Bounds on ground-state correlations in the extended Hubbard model on the dimerized chain at n = 1

Spin-½ electrons move on an infinite one-dimensional lattice with sites A and B in each cell. Each cell's bonds, with the far end's cell offset in brackets, are of two types:
  α (strong): A–B, with t = 1, V = 0.5
  β (weak): B–A(1), with t = 0.8, V = 0.4
Each site has two bonds.

  H = Σ_bonds [−t T_ij + V q_i q_j] + Σ_sites (U/2) q_i²,

with T_ij = Σ_σ (c†_iσ c_jσ + h.c.) and q_i = n_i − 1. Here U = 3. There is n = 1 electron per site, and e is the ground-state energy per site. What can be proved about ⟨q(A0)²⟩ and ⟨q(B0) q(A1)⟩ and about other local means, in any ground state averaged over the translations and point symmetries of H? Sites are named by position, so B1 is site B of cell 1.

Bounds and proved ranges are rounded outwards (lower ends down, upper ends up). Percentages and ratios come from the printed numbers.

Averaging also over spin rotations and the particle–hole symmetry changes none of the means bounded here. The state's expectation values (moments) have the given density, and obey four more kinds of constraint. Minimizing and maximizing a mean over all symmetric moments that do so is a semidefinite program, whose dual certifies the range.

Positivity: ⟨O†O⟩ ≥ 0 for every O on one bond, and for all linear combinations of the following. Operators are taken from windows: those of radius 0 to 7, counted in bonds, around the sites B0 A1 hold 2, 4, 6, 8, 10, 12, 14 and 16 sites. The largest supplies c_i; b_i. That of radius 5 supplies S_i; {n_i, n_i²}; c_i c_i; c†_i c_j; c_i c_j; q_i c_j; S_i c_j; c†_i c_j c_j; S_i S_j. Here a pair i, j is a bond; b_iσ = (2n_i,−σ − 1)c_iσ; S is the spin. Adjoints and all spin components are included. Positivity is also imposed for all O on the sites A0 B0 A1 B1. These involve 849 moments and give e ≥ −0.6792.

Energy: a ground state lies below every trial state. Uncorrelated sites, filled at random so as to minimize just the on-site terms, have energy 0. A Hartree–Fock state (local spins up to 0.29, hardly any net spin) gives e ≤ −0.5650. Matrix-product states of bond dimension 16 and 40 give e ≤ −0.6664 and −0.6669. So the moments' energy is held below −0.6669.

Stationarity: ⟨[H, O]⟩ = 0 for every number-conserving O. A search among O of low degree gave twelve independent equations with no new moments, raising the bound to −0.6788.

Stability: the state is a ground state of H − μN for some chemical potential μ, so ⟨O†[H − μN, O]⟩ ≥ 0. This is imposed for linear combinations of one-site operators from the window of radius 5. Particle–hole symmetry allows μ = 0, so they may add or remove particles. For Hermitian O it is the sum rule ⟨[O, [H, O]]⟩ ≥ 0:
  O = q(A1) gives ⟨T(A1,B1)⟩ + 0.8⟨T(B0,A1)⟩ ≥ 0.

The table has the proved ranges as constraints are added, and then as some are weakened again.
constraints | ⟨q(A0)²⟩ | ⟨q(B0) q(A1)⟩ | seconds
single bonds and energy | 0.0404 to 0.7816 | −0.782 to 0.324 | <0.1
positivity and energy | 0.2139 to 0.3362 | −0.131 to −0.018 | 4
+ stationarity | 0.2526 to 0.3010 | −0.100 to −0.035 | 4
+ stability | 0.2526 to 0.3010 | −0.100 to −0.035 | 4
all four, with the mean-field ceiling −0.5650 | 0.1976 to 0.3727 | −0.185 to −0.003 | 5
no energy ceiling | 0.0169 to 0.3740 | −0.203 to 0.025 | 5
no energy ceiling and no stability | 0.0000 to 1.0000 | −0.950 to 1.000 | 3
For ⟨q(A0)²⟩, stationarity narrows the range by 60%. With no ceiling it is 7.4 times as wide, and there stability cuts 64% of the range. For ⟨q(B0) q(A1)⟩, stationarity narrows the range by 42%. With no ceiling it is 3.5 times as wide, and there stability cuts 88% of the range.

With all constraints, and P_ij = c†_i↑ c†_i↓ c_j↓ c_j↑ + h.c., the proved ranges are these, beside uncertified values.
mean | bonds apart | proved range | best trial state | mean field
⟨q(A0)²⟩ | 0 | 0.2526 to 0.3010 | 0.2751 | 0.3295
⟨T(A0,B0)⟩ | 1 | 1.276 to 1.592 | 1.537 | 1.297
⟨T(B0,A1)⟩ | 1 | 0.551 to 0.950 | 0.627 | 0.850
⟨T(A0,B1)⟩ | 3 | −0.486 to −0.237 | −0.393 | −0.251
⟨T(B0,A2)⟩ | 3 | −0.345 to 0.031 | −0.077 | −0.147
⟨S(B0)·S(A1)⟩ | 1 | −0.241 to −0.049 | −0.093 | −0.153
⟨S(A0)·S(B0)⟩ | 1 | −0.489 to −0.335 | −0.460 | −0.243
⟨S(A0)·S(A1)⟩ | 2 | 0.000 to 0.115 | 0.050 | 0.087
⟨S(A0)·S(B1)⟩ | 3 | −0.201 to −0.007 | −0.083 | −0.091
⟨S(B0)·S(A2)⟩ | 3 | −0.168 to 0.118 | −0.013 | −0.087
⟨q(B0) q(A1)⟩ | 1 | −0.100 to −0.035 | −0.052 | −0.090
⟨q(A0) q(B0)⟩ | 1 | −0.216 to −0.154 | −0.200 | −0.210
⟨q(A0) q(A1)⟩ | 2 | −0.030 to 0.021 | −0.002 | −0.008
⟨q(A0) q(B1)⟩ | 3 | −0.059 to 0.039 | −0.013 | −0.008
⟨P(B0,A1)⟩ | 1 | 0.029 to 0.087 | 0.045 | 0.090
⟨P(A0,B0)⟩ | 1 | 0.149 to 0.210 | 0.197 | 0.210

The sign of the spin correlation is antiferromagnetic for ⟨S(B0)·S(A1)⟩, ⟨S(A0)·S(B0)⟩ and ⟨S(A0)·S(B1)⟩, and left open for ⟨S(A0)·S(A1)⟩ and ⟨S(B0)·S(A2)⟩. The ranges prove, for instance, ⟨T(A0,B0)⟩ > ⟨T(B0,A1)⟩, ⟨S(B0)·S(A1)⟩ > ⟨S(A0)·S(B0)⟩, ⟨q(B0) q(A1)⟩ > ⟨q(A0) q(B0)⟩ and ⟨P(A0,B0)⟩ > ⟨P(B0,A1)⟩. They exclude the mean-field value of ⟨q(A0)²⟩, ⟨S(A0)·S(B0)⟩ and ⟨P(B0,A1)⟩. The energy itself is known to 1.8% of the 0.6669 gained over the uncorrelated sites: −0.6788 ≤ e ≤ −0.6669.